Bound states of a waveguide link with two leads

← A · · · ·
· B C · D ·
· E F G H I
· · · ↓ · ·

The lettered columns are 1, 3, 2, 2 and 2 wide, and the rows, from the top, 2, 1 and 1 high. Each arrow continues its row or column to infinity. With hard walls, bound the eigenvalues λₙ of −∇² below the continuum.

Bounds are rounded outwards (lower ones down, upper ones up).

The leads are 2 wide, so the continuum's edge is π²/4 = 2.467401. Cutting off the leads and separating these pieces, with Neumann conditions on all sides that aren't entirely wall, can only lower any level that lies below the edge:

piece | size | hard on | levels/π²
A | 1×2 | right, top | too high: (1/2)² + (1/4)² = 5/16
BE | 1×2 | left, bottom | too high: (1/2)² + (1/4)² = 5/16
CF | 3×2 | bottom, top | too high: 0 + (1/2)² = 1/4
D | 2×1 | left, right, top | too high: (1/2)² + (1/2)² = 1/2
G | 2×1 | top | too high: 0 + (1/2)² = 1/4
HI | 4×1 | right, bottom | too high: (1/8)² + (1/2)² = 17/64

No value is below 1/4, which already rules out such a level.

Cut each lead off. A hard wall at the cut raises the levels. A Robin wall with the coefficient κ = √(t − ε), where t is that lead's threshold, can only lower any level that lies below the energy ε. With ε at the edge, finite elements (Lehmann–Goerisch from below, Ritz from above) bracket the count:

lead kept, in widths | Robin levels ≥ | hard levels ≤ | count | time
0 | 3.003 | 3.023 | 0 | 0.2 s
1/2 | 2.915 | 3.016 | 0 | 0.3 s
3/2 | 2.598 | 2.975 | 0 | 0.2 s

So no level lies below the edge.